Is there a complete gap above band 2 of a rectangular lattice with plane group pg?

An atom in the infinite continuum has H = −∇² + V with

V = 1.5 cos x + 2.5 sin x sin y + 0.8 sin 2y.

The coordinates are the phases bᵢ·r of the cell's reciprocal basis, so ∇² = ∂x² + 1.5∂y², with energies in units of ħ²b₁²/2m. Reciprocal vectors G = (h, j) have integer entries, and |G|² = h² + 1.5j². Bound Δ = min E₃(k) − max E₂(k), over the whole Brillouin zone of the primitive cell.

Bounds are rounded outwards (lower ones down, upper ones up), and squared distances are rounded up. Percentages and bounds on Δ come from the printed numbers, unless marked “before rounding” or “by slope”.

Term by term V ≥ −(1.5×1 + 2.5×1 + 0.8×1) = −4.8, and subdividing the cell proves V ≥ v = −3.34. Treated as separate oscillators (uncertified), the wells give Δ ≈ 2.3.

well at (in units of π) | per primitive cell | V | curvatures κ | quanta √(2κ) | lowest level
(1.31, 0.65) | 2 | −3.33 | 2.54, 6.80 | 2.25, 3.69 | −0.36

Symmetry and time reversal leave 1/4 of the zone, a quadrilateral with corners Γ = (0, 0), X = (1/2, 0), Y = (0, 1/2) and S = (1/2, 1/2), where |k|² ≤ 5/8. Plane waves up to a cutoff give upper bounds. On the rest H(k) ≥ d(G) = (|G| − |k|max)² − 3.34. If every d exceeds 0.9, subtracting Σ V|G⟩⟨G|V/(d − 0.9) over them (Schur) gives a lower matrix, whose levels below 0.9 are lower bounds at every k. Where a coarse search puts the edges, the two matrices give:

G² up to | waves | least d | E₂ at Γ | E₃ at (1/2, 3/10)
4 | 11 | (√5.5 − 0.791)² − 3.34 ≈ −0.9 | ≤ −0.40, no lower bound | ≤ 0.81, no lower bound
9 | 23 | (√10 − 0.791)² − 3.34 ≈ 2.3 | [−0.68, −0.52] | [0.42, 0.63]
17.5 | 51 | (√22 − 0.791)² − 3.34 ≈ 11.9 | [−0.54569, −0.54525] | [0.58171, 0.58221]
38.5 | 103 | (√40 − 0.791)² − 3.34 ≈ 27.3 | [−0.54549, −0.54548] | [0.58189, 0.58190]

With 103 waves, the symmetry points and corners show that Δ ≤ 0.66 + 0.55 = 1.21:

k | levels for V = 0 | lower bands, roughly | E₂ | E₃
Γ | 0, 1 (×2) | −1.1 | [−0.55, −0.54] | [0.68, 0.69]
X | 1/4 (×2), 7/4 (×4) | −1.1 | [−0.58, −0.57] | [0.65, 0.66]
Y | 3/8 (×2), 11/8 (×4) | −0.9 | [−0.90, −0.89] | [0.76, 0.77]
S | 5/8 (×4) | −0.9 | [−0.89, −0.88] | [0.66, 0.67]

In between, use that H(k) − |k|² is affine in k. Cut the domain into six cells and freeze the two lowest states of each centre. Their top Ritz value is at least E₂ and convex in k, so the corners prove E₂ ≤ −0.43:

corners | top Ritz value there
Γ, (0, 1/4), (1/4, 1/4) | −0.44, −0.62, −0.60
Γ, X, (1/4, 1/4) | −0.43, −0.47, −0.58
(0, 1/4), Y, (1/4, 1/4) | −0.63, −0.82, −0.61
(1/4, 1/4), Y, S | −0.61, −0.79, −0.78
(1/4, 1/4), X, (1/2, 1/4) | −0.60, −0.48, −0.64
(1/4, 1/4), (1/2, 1/4), S | −0.62, −0.65, −0.81

For E₃, cut the domain afresh, and in each cell add to the lower matrix a large multiple of the projector on the centre's two lowest states. That has rank two, so the least eigenvalue μ is still at most E₃. For any point c, μ − |k − c|² is concave in k, so its least value at the corners bounds the whole cell. With rounded entries this gives E₃ ≥ 0.53:

corners | μ there | c | squared distance to c | least difference
Γ, (0, 1/4), (1/4, 1/4) | 0.61, 0.65, 0.60 | (0.13, 0.13) | 0.05, 0.04, 0.04 | 0.56
Γ, X, (1/4, 1/4) | 0.65, 0.62, 0.56 | (0.28, 0.14) | 0.11, 0.08, 0.02 | 0.54
(0, 1/4), Y, (1/4, 1/4) | 0.65, 0.71, 0.58 | (0.23, 0.27) | 0.06, 0.14, 0.01 | 0.57
(1/4, 1/4), Y, S | 0.58, 0.67, 0.57 | (0.35, 0.4) | 0.05, 0.14, 0.04 | 0.53
(1/4, 1/4), X, (1/2, 1/4) | 0.58, 0.59, 0.56 | (0.41, 0.16) | 0.04, 0.05, 0.03 | 0.53
(1/4, 1/4), (1/2, 1/4), S | 0.59, 0.56, 0.60 | (0.43, 0.32) | 0.04, 0.02, 0.06 | 0.54

Conversely, E₂ ≥ −0.5454831 at Γ and E₃ ≤ 0.5815613 at about (0.500, 0.287), found by the bisection below, so Δ ≤ 1.1270444. The slack is the distance to that, as a share of its size. Now bisect the worst cell repeatedly, each half keeping its parent's bound if that is better. Here the corner values and distances aren't rounded. For comparison, the last column uses only that √(E + 3.34) has slope at most 1 in k, with at least as many cells.

cells | max E₂ ≤ | min E₃ ≥ | Δ ≥ | slack | time | Δ ≥, by slope
2 + 2 | −0.23 | 0.31 | 0.54 | 52% | 39 ms | −1.98
6 + 6 | −0.43 | 0.53 | 0.96 | 15% | 0.2 s | −0.75
24 + 24 | −0.538 | 0.576 | 1.114 | 1.2% | 0.7 s | 0.25
100 + 100 | −0.5454823 | 0.5815597 | 1.1270420 | 0.00021% | 3.1 s | 0.75

So 1.1270420 ≤ Δ ≤ 1.1270444, and the gap is complete. Before rounding, the cutoff's uncertainty in the two levels behind the upper bound makes up 84% of this interval. Discarding the cells whose bounds rule them out puts the maximum within 0.0064 of Γ and the minimum within 0.020 of (0.5, 0.287), up to symmetry, so the gap is indirect. The symmetry points and corners alone overestimate Δ by at least 0.65 + 0.54 − 1.128 = 0.062. The oscillator estimate is about 2.0 times the gap.

The same proof at other depths gives:

V scaled by | max E₂ | min E₃ | Δ
0.25 | [0.81, 0.82] | [0.75, 0.76] | [−0.07, −0.05]
0.5 | [0.42, 0.43] | [0.80, 0.81] | [0.37, 0.39]
0.75 | [−0.04, −0.03] | [0.74, 0.75] | [0.77, 0.79]
1 | [−0.5454831, −0.5454823] | [0.5815597, 0.5815613] | [1.1270420, 1.1270444]

The gap opens between 0.25 and 0.5 times this depth.